Casimir bounds for a Heisenberg magnet on an infinite decorated chain of three sites per cell

Site i has spin sᵢ and spin vector Sᵢ (ħ = 1). H is the sum of h over all shifts of the site numbers by multiples of 3. Enclose the ground-state energy per cell, e₀, for
  (a) h = S₁·S₂ + 5S₁·S₄ + 4S₂·S₃ + S₃·S₅, with spin 1/2 on site 1; 5/2 on sites 2 and 3
  (b) h = 3S₁·S₂ + S₁·S₄ + 3S₂·S₃ + S₃·S₅, with all spins 1
  (c) h = 4S₁·S₂ + S₁·S₄ + 2S₂·S₃ + 4S₃·S₅, with all spins 1
  (d) h = 2S₁·S₂ + 2S₁·S₄ + 2S₂·S₃ + S₃·S₅, with spin 1/2 on sites 1 and 2; 5/2 on site 3

Bounds are rounded outwards (lower ones down, upper ones up). Percentages come from the rounded numbers as printed.

(a) Giving each term its own lowest eigenvalue, e₀ ≥ −197/4. Larger blocks can do better, and the addition of angular momenta solves some of them. Translates of a term count as the same term.

If the spins of two groups of sites add up to p ≥ q, the scalar product of their spin vectors is at least −q(p + 1). Allowing stars (a site with some of its neighbours), write h as the sum of the left sides in
  3S₂·S₃ ≥ −3·(5/2)·(7/2) = −105/4
  (3/2)S₄·(S₁ + S₇) ≥ −(3/2)·(1/2)·2 = −3/2
  S₄·(S₁ + S₅ + S₇) ≥ −(1/2)·(9/2) = −9/4
  S₅·(S₃ + S₆) ≥ −(5/2)·6 = −15
The shared terms add up: 3 + 1 = 4 for S₂·S₃; (3/2)·2 + 1·2 = 5 for S₁·S₄. So e₀ ≥ −45.

For an upper bound, take the state, repeated every six sites, with
  the singlets S₂·S₃ = S₅·S₆ = −35/4, S₄·S₇ = −3/4
A bond between separate factors of the state gives ⟨Sᵢᶻ⟩⟨Sⱼᶻ⟩. Two cells give e₀ ≤ [4·(−35/4) + 5·(−3/4) + 4·(−35/4)]/2 = −295/8 = −36.875.

Hence −45 ≤ e₀ ≤ −36.875, a gap of 22% of the trial energy's depth below the spectrum's mean (at 0).

(b) Term by term, e₀ ≥ −16.

Allowing stars, write h as the sum of the left sides in
  (1/2)S₂·S₃ ≥ −(1/2)·1·2 = −1
  (1/2)S₄·(S₁ + S₅ + S₇) ≥ −(1/2)·1·4 = −2
  (3/2)S₂·(S₁ + S₃) ≥ −(3/2)·1·3 = −9/2
  S₅·(S₃ + S₄ + S₆) ≥ −1·4 = −4
Here 1/2 + 3/2 + 1 = 3 for S₂·S₃, S₁·S₂; (1/2)·2 = 1 for S₁·S₄. So e₀ ≥ −23/2 = −11.5.

For an upper bound, take the state, repeated every six sites, with
  S₁ + S₃ (spin 2) and S₂ coupled to spin 1 down, with scalar product −3 and ⟨S₁ᶻ⟩ = ⟨S₃ᶻ⟩ = −3/4, ⟨S₂ᶻ⟩ = 1/2
  S₅ and S₄ + S₆ (spin 2) coupled to spin 1 up, with scalar product −3 and ⟨S₄ᶻ⟩ = ⟨S₆ᶻ⟩ = 3/4, ⟨S₅ᶻ⟩ = −1/2
In a group of sites at its largest spin p, Sᵢ acts as sᵢ/p times the group's spin, and an inner bond gives sᵢsⱼ. The moments follow from a rule: if spins p and q are coupled to total spin S with Sᶻ = S, the first has the mean z component [S(S+1) + p(p+1) − q(q+1)]/(2S + 2). Two cells give e₀ ≤ [3·(−3/2) + (−3/4)·(3/4) + 3·(−3/2) + (−3/4)·(−1/2) + 3·(−3/2) + (3/4)·(−3/4) + 3·(−3/2) + (3/4)·(1/2)]/2 = −147/16 = −9.1875.

Hence −11.5 ≤ e₀ ≤ −9.1875, a gap of 25% of the trial energy's depth below the spectrum's mean (at 0). A ring of 9 sites gives −9.383 (uncertified).

(c) Term by term, e₀ ≥ −22.

Allowing stars, write h as the sum of the left sides in
  (1/2)S₅·S₃ ≥ −1
  (1/2)S₄·(S₁ + S₅ + S₇) ≥ −2
  (3/2)S₅·(S₃ + S₄) ≥ −9/2
  2S₅·(S₃ + S₄ + S₆) ≥ −2·1·4 = −8
Here 1/2 + 3/2 + 2 = 4 for S₃·S₅, S₁·S₂; (1/2)·2 = 1 for S₁·S₄. So e₀ ≥ −31/2 = −15.5.

For an upper bound, take the state, repeated every three sites, with
  S₅ and S₃ + S₄ (spin 2) coupled to spin 1 up, with scalar product −3 and ⟨S₃ᶻ⟩ = ⟨S₄ᶻ⟩ = 3/4, ⟨S₅ᶻ⟩ = −1/2
This gives ⟨h⟩ = 4·(−3/2) + (3/4)·(3/4) + 2·(−1/2)·(3/4) + 4·(−3/2) = −195/16 = −12.1875.

Hence −15.5 ≤ e₀ ≤ −12.1875, a gap of 27% of the trial energy's depth below the spectrum's mean (at 0). A ring of 9 sites gives −12.819.

(d) Term by term, e₀ ≥ −33/4.

Allowing stars, write h as the sum of the left sides in
  S₂·S₃ ≥ −(1/2)·(7/2) = −7/4
  S₄·(S₁ + S₅ + S₇) ≥ −(1/2)·(5/2) = −5/4
  S₅·(S₃ + S₄ + S₆) ≥ −(1/2)·(13/2) = −13/4
Here 1 + 1 = 2 for S₂·S₃, S₁·S₂; 1·2 = 2 for S₁·S₄. So e₀ ≥ −25/4 = −6.25.

For an upper bound, take the state, repeated every six sites, with
  S₃ and S₂ coupled to spin 2 up, with scalar product −7/4 and ⟨S₂ᶻ⟩ = −1/3, ⟨S₃ᶻ⟩ = 7/3
  S₅ and S₆ coupled to spin 2 up, with scalar product −7/4 and ⟨S₅ᶻ⟩ = −1/3, ⟨S₆ᶻ⟩ = 7/3
  the singlet S₁·S₄ = −3/4
Two cells give e₀ ≤ [2·(−3/4) + 2·(−7/4) + (7/3)·(−1/3) + 2·(−7/4) + (7/3)·(−1/3)]/2 = −181/36 ≤ −5.0277.

Hence −6.25 ≤ e₀ ≤ −5.0277, a gap of 24% of the trial energy's depth below the spectrum's mean (at 0). A ring of 9 sites gives −5.279.